Lowest level of a dodecomino with hard, free and attractive walls

A B · ·
C D E ·
F G H ·
I J K L

In the union of these 12 unit squares, a particle has the energy ∫|∇ψ|² + ∮αψ², so that ∂ψ/∂n + αψ = 0 on the boundary. Here α = −1.5 along the bottom of IJKL; α = 0 (free, or Neumann) along the left of ACFI and the right of EH; and α = ∞ (hard, ψ = 0) on every other wall. Bound the lowest eigenvalue λ, in the continuum, and decide its sign. Also bound s = ∫ψ² over the wall with α = −1.5, for the normalized ground state.

Bounds are rounded outwards (lower ones down, upper ones up). Gaps and the bounds on s come from the printed numbers.

Along a straight run of squares, the energy per unit probability is at least the lowest level of an interval with the same length and end coefficients.

direction | runs | length | α at the ends | level ≥
along x | AB | 2 | 0, ∞ | 0.616
along x | CDE, FGH | 3 | 0, 0 | 0
along x | IJKL | 4 | 0, ∞ | 0.154
along y | ACFI, BDGJ | 4 | −1.5, ∞ | −2.250
along y | EHK | 3 | −1.5, ∞ | −2.249
along y | L | 1 | −1.5, ∞ | −1.659

No square's two runs are cheaper than C's, so slicing gives λ ≥ −2.25.

From above, try a piecewise bilinear ψ with these corner values:

 0  0  0  ·  ·
 0  0  0  0  ·
 1  1  1  1  ·
 4  4  3  0  0
20 18 13  7  0

Summed over A to L, ∫|∇ψ|² = (0 + 0 + 6 + 6 + 6 + 54 + 40 + 24 + 1360 + 934 + 564 + 196)/6 = 1595/3 and ∫ψ² = (0 + 0 + 12 + 12 + 12 + 252 + 202 + 66 + 5440 + 3712 + 1470 + 196)/36 = 5687/18. The integral of ψ² is 723 where α = −1.5. So λ ≤ −9951/5687 ≤ −1.749.

Hersch's method gives each shared edge its own number p, and adds p∫ψ² over that edge to the energy on one side and −p∫ψ² on the other, which changes nothing in total. Each square then separates into intervals with these Robin coefficients at their ends (α at walls), and λ is at least the lowest square's level. The table gives each interval's two coefficients and its ground state, with rounded constants and coordinates measured within the square, and adds up the exact levels, each rounded down.

square | x ends: ground state | y ends: ground state | level ≥
A | (0, 0.085): cos(0.287x) | (−1.636, ∞): sinh(1.47(1−y)) | 0.082 − 2.169 = −2.087
B | (−0.085, ∞): sin(1.51(1−x)) | (−2.158, ∞): sinh(2.09(1−y)) | 2.294 − 4.383 = −2.089
C | (0, 0.191): cos(0.424x) | (−1.512, 1.636): sinh(1.51(1−y) + 1.6) | 0.179 − 2.268 = −2.089
D | (−0.191, 0.358): cos(0.306x + 0.56) | (−1.506, 2.158): sinh(1.48(1−y) + 0.84) | 0.093 − 2.182 = −2.089
E | (−0.358, 0): cosh(0.636(1−x)) | (−1.506, ∞): sinh(1.30(1−y)) | −0.406 − 1.681 = −2.087
F | (0, 0.171): cos(0.402x) | (−1.5, 1.512): sinh(1.50(1−y) + 2.7) | 0.161 − 2.249 = −2.088
G | (−0.171, 0.416): cos(0.401x + 0.40) | (−1.5, 1.506): sinh(1.50(1−y) + 3.1) | 0.160 − 2.250 = −2.090
H | (−0.416, 0): cosh(0.693(1−x)) | (−1.285, 1.506): sinh(1.27(1−y) + 1.2) | −0.481 − 1.607 = −2.088
I | (0, 0.171): cos(0.402x) | (−1.5, 1.5): exp(−1.5y) | 0.161 − 2.250 = −2.089
J | (−0.171, 0.417): cos(0.402x + 0.40) | (−1.5, 1.5): exp(−1.5y) | 0.161 − 2.250 = −2.089
K | (−0.417, 1.139): sin(0.446(1−x) + 0.37) | (−1.5, 1.285): cosh(1.51(1−y) + 1.3) | 0.198 − 2.286 = −2.088
L | (−1.139, ∞): sinh(0.655(1−x)) | (−1.5, ∞): sinh(1.29(1−y)) | −0.429 − 1.659 = −2.088

Hence λ ≥ −2.090, set by G. Subdividing tightens this. Each row below uses the optimal p on its grid for the lower bound, and Rayleigh–Ritz with piecewise biquadratic functions for the upper one. The best trial state's kinetic energy is 2.45. Graded parts grow as 1:3:5:… from both ends.

parts per side | numbers p | functions | lower | upper | gap/kinetic energy | time
1 | 16 | 51 | −2.089 | −2.058 | 1.3% | 7 ms
2 equal | 80 | 199 | −2.086 | −2.072 | 0.57% | 20 ms
4 graded | 352 | 783 | −2.0819 | −2.0762 | 0.23% | 40 ms
8 graded | 1472 | 3103 | −2.0798 | −2.0773 | 0.10% | 0.1 s
16 graded | 6016 | 12351 | −2.07875 | −2.07776 | 0.040% | 0.8 s

The attraction pulls λ below zero, which the bilinear trial state is the first to prove.

If α = −1.5 is changed to β, the old ground state shows that the new level is at most −2.07776 + (β + 1.5)s.

β | lower | upper | hence
−2.25 | −4.9007 | −4.9000 | s ≤ 3.77
−1.65 | −2.5537 | −2.5525 | s ≤ 3.18
−1.35 | −1.6494 | −1.6476 | s ≥ 2.85
−0.75 | −0.3749 | −0.3718 | s ≥ 2.27

The best biquadratic trial state has s = 3.02.